The Neumann gap of a polyomino of 17 squares

· A · · · ·
B C · · D ·
· E · · F ·
· G H · I J
K L M N O ·
· P · · Q ·

With ∂ψ/∂n = 0 on the boundary of these 17 unit squares, the continuum −∇² has λ₁ = 0. Bound λ₂. Does the Payne–Weinberger bound for convex regions survive?

Bounds are rounded outwards (lower ones down, upper ones up). Widths and ratios come from the printed bounds.

Let m be the mean of ψ on a square. Over adjacent pairs, Σ(m − m′)² ≤ ∫|∇ψ|², and the variance within the squares is at most ∫|∇ψ|²/π². Adding the variances between and within them gives 1/λ₂ ≤ 1/a + 1/π², where a is the gap of the squares' graph Laplacian.

Dropping GL leaves a tree. Join every pair of squares by its path. By Cauchy–Schwarz, 17/a is at most the largest total length of the paths through one link.

link | smaller side | sizes | each side's summed distances to it | total length
MN | DFIJNOQ | 7, 10 | 15, 25 | 7×10 + 10×15 + 7×25 = 395
HM | ABCEGH | 6, 11 | 14, 27 | 6×11 + 11×14 + 6×27 = 382
NO | DFIJOQ | 6, 11 | 9, 35 | 6×11 + 11×9 + 6×35 = 375
GH | ABCEG | 5, 12 | 9, 38 | 5×12 + 12×9 + 5×38 = 358
EG | ABCE | 4, 13 | 5, 50 | 4×13 + 13×5 + 4×50 = 317
IO | DFIJ | 4, 13 | 4, 47 | 4×13 + 13×4 + 4×47 = 292
CE | ABC | 3, 14 | 2, 63 | 3×14 + 14×2 + 3×63 = 259
LM | KLP | 3, 14 | 2, 42 | 3×14 + 14×2 + 3×42 = 196
FI | DF | 2, 15 | 1, 61 | 2×15 + 15×1 + 2×61 = 167
AC | A | 1, 16 | 0, 78 | 16 + 78 = 94
BC | B | 1, 16 | 0, 78 | 16 + 78 = 94
DF | D | 1, 16 | 0, 76 | 16 + 76 = 92
IJ | J | 1, 16 | 0, 63 | 16 + 63 = 79
KL | K | 1, 16 | 0, 57 | 16 + 57 = 73
LP | P | 1, 16 | 0, 57 | 16 + 57 = 73
OQ | Q | 1, 16 | 0, 54 | 16 + 54 = 70

So a ≥ 17/395 and λ₂ ≥ 0.0428. The full Laplacian has the diagonal (1, 1, 3, 1, 2, 2, 3, 2, 3, 1, 1, 4, 3, 2, 3, 1, 1). With 0.0693 taken off it, the pivots are 0.931, 0.931, 0.782, 0.931, 0.652, 0.856, 1.40, 1.21, 1.76, 0.363, 0.931, 1.72, 0.635, 0.356, −1.33, 5.63, 1.5×10⁻⁵. Only O's is negative, so a > 0.0693 and λ₂ ≥ 0.0688. From above, try a bilinear ψ with these corner values:

  · −21 −21   ·   ·   ·   ·
−20 −20 −20   ·  24  24   ·
−20 −18 −17   ·  23  23   ·
  · −12 −10  −6  20  19  19
 −8  −8  −6  −1  12  17  19
 −8  −7  −5   2  10  13   ·
  ·  −6  −7   ·  12  12   ·

Summed from A to Q, ∫|∇ψ|² = (6 + 16 + 40 + 6 + 268 + 76 + 120 + 244 + 210 + 16 + 4 + 30 + 244 + 688 + 154 + 12 + 24)/6 = 1079/3, ∫ψ² = (15132 + 13696 + 12676 + 19884 + 7444 + 16294 + 2976 + 1312 + 10500 + 12328 + 2164 + 1536 + 346 + 1528 + 6160 + 1410 + 4980)/36 = 65183/18 and ∫ψ = 0. Without its mean, ψ gives λ₂ ≤ 0.0994. On triangles of diameter h, Crouzeix–Raviart elements with Liu's correction, and conforming linear ones, give these lower and upper bounds:

h | edges | lower | upper | width/upper | time
1 | 119 | 0.077 | 0.101 | 24% | 10 ms
1/2 | 442 | 0.0827 | 0.0920 | 10% | 20 ms
1/4 | 1700 | 0.0852 | 0.0890 | 4.3% | 50 ms
1/8 | 6664 | 0.0863 | 0.0878 | 1.7% | 0.3 s (also bounding λ₃ to λ₆)

The farthest corners are 4 apart across and 6 in height. For a convex region, Payne and Weinberger would give λ₂ ≥ π²/52 ≥ 0.1898. Here that is false: it is 2.16 times the upper bound 0.0878, and the bilinear trial state already refutes it.